Ising ring of five spins with a mode that stretches one bond and shortens another

With Pauli matrices X, Y, Z, and no cut-off on the quanta, whose energy is the unit,
H = h + a†a + gV(a + a†), g = 0.8,
h = 0.5(X₁ + X₂ + X₃ + X₄ + X₅) + 0.25(Z₁Z₂ + Z₁Z₅ + Z₂Z₃ + Z₃Z₄ + Z₄Z₅),
V = Z₁Z₂ − Z₃Z₄.
Enclose the lowest energy E.

Bounds are rounded outwards (lower ones down, upper ones up). Gaps come from the printed numbers.

h has the lowest level −2.655. With |A|² = A†A, dropping |a + gV|² leaves h − 0.64V² ≥ −4.314, where
V² = 2 − 2Z₁Z₂Z₃Z₄.
The bound ignores the commutators
C = [h, V] = −i(Y₁Z₂ + Z₁Y₂ − Y₃Z₄ − Z₃Y₄),
D = [V, C] = −2(X₁ + X₂ + X₃ + X₄),
C†C = 4 + 2(X₁X₂ + X₃X₄) − 2(Y₁Z₂Y₃Z₄ + Y₁Z₂Z₃Y₄ + Z₁Y₂Y₃Z₄ + Z₁Y₂Z₃Y₄).

Eigenstates have ⟨[H, Va]⟩ = ⟨(C − V)a − gV²⟩ = 0. Adding cg times this and its adjoint turns the square into |a + g(1 − c)V − gcC|², and leaves h − g²[(1 + c²)V² − c(1 − c)D + c²C†C]. Its lowest level, a lower bound on E for any c, is at least −4.027 at c = 0.1, −3.956 at 0.15, −3.928 at 0.2, −4.096 at 0.25 and −4.397 at 0.3 (near the best of eleven values tried, 20 ms in all). For c = 0.2 the operator is
h − 0.6656V² + 0.1024D − 0.0256C†C = −1.4336 + 0.2952(X₁ + X₂ + X₃ + X₄) + 0.5X₅ − 0.0512(X₁X₂ + X₃X₄) + 0.25(Z₁Z₂ + Z₁Z₅ + Z₂Z₃ + Z₃Z₄ + Z₄Z₅) + 0.0512(Y₁Z₂Y₃Z₄ + Y₁Z₂Z₃Y₄ + Z₁Y₂Y₃Z₄ + Z₁Y₂Z₃Y₄) + 1.3312Z₁Z₂Z₃Z₄.

The adiabatic bound works with the coordinate q = (a + a†)/2 instead. The zero-point energy of an oscillator of frequency κ gives a†a ≥ (1 − κ²)q² − (1 − κ)/2, and what is left can be minimized at each q. The lowest level of h + 1.6qV is concave in q, so it lies above its chords, and its slope is at most 3.2 in size. At q = 0, ±0.25, …, ±2 it is at least −2.655, −2.814, −3.242, −3.836, −4.517, −5.242, −5.992, −6.756, −7.53. With κ = 0.1 the worst piece is −1.408 − 3.056q + 0.99q² − 0.45, at q ≈ 1.543, so E ≥ −4.217. A finer and wider grid gives −4.216 at κ = 0.1, and a coherent state at q = 1.5 gives E ≤ −3.741.

Ritz gives −3.071 with 1 quantum, −3.327 with 2, −3.644 with 4 and −3.7809 with 8. From below, E ≥ x if every 32×32 pivot Fₙ = h + n − x − (n + 1)g²VFₙ₊₁⁻¹V is positive, where a completed square shows Fₙ ≥ n/2 for large n. With that and Ritz at 25 quanta, E is in [−3.7841813, −3.7841812] (90 ms). Relative to the shift from h's level (≈ 1.13) the gaps are 47% (square), 13% (commutator) and 38% (adiabatic).

uncertified means | h | V² | D | C†C
lowest level at c = 0 | −2.30 | 3.15 | 6.10 | 3.47
at c = 0.2 | −1.94 | 3.55 | 4.25 | 2.13
Ritz state, with ⟨a†a⟩ ≈ 2.1 | −1.55 | 3.68 | 2.64 | 5.98

As g varies, with the lower bounds on the left:
g | square | commutator (c) | adiabatic (κ) | E | coherent state
0.2 | −2.734 | −2.701 (0.2) | −2.701 (0.92) | [−2.683, −2.682] | −2.654
0.4 | −2.992 | −2.856 (0.25) | −2.851 (0.65) | [−2.781, −2.780] | −2.654
0.6 | −3.491 | −3.199 (0.25) | −3.276 (0.25) | [−3.039, −3.038] | −2.837
0.8 | −4.314 | −3.928 (0.2) | −4.216 (0.1) | [−3.785, −3.784] | −3.741
1.2 | −7.112 | −6.903 (0.1) | −7.299 (0.05) | [−6.815, −6.814] | −6.809
1.6 | −11.411 | −11.277 (0.05) | −11.748 (0) | [−11.250, −11.249] | −11.244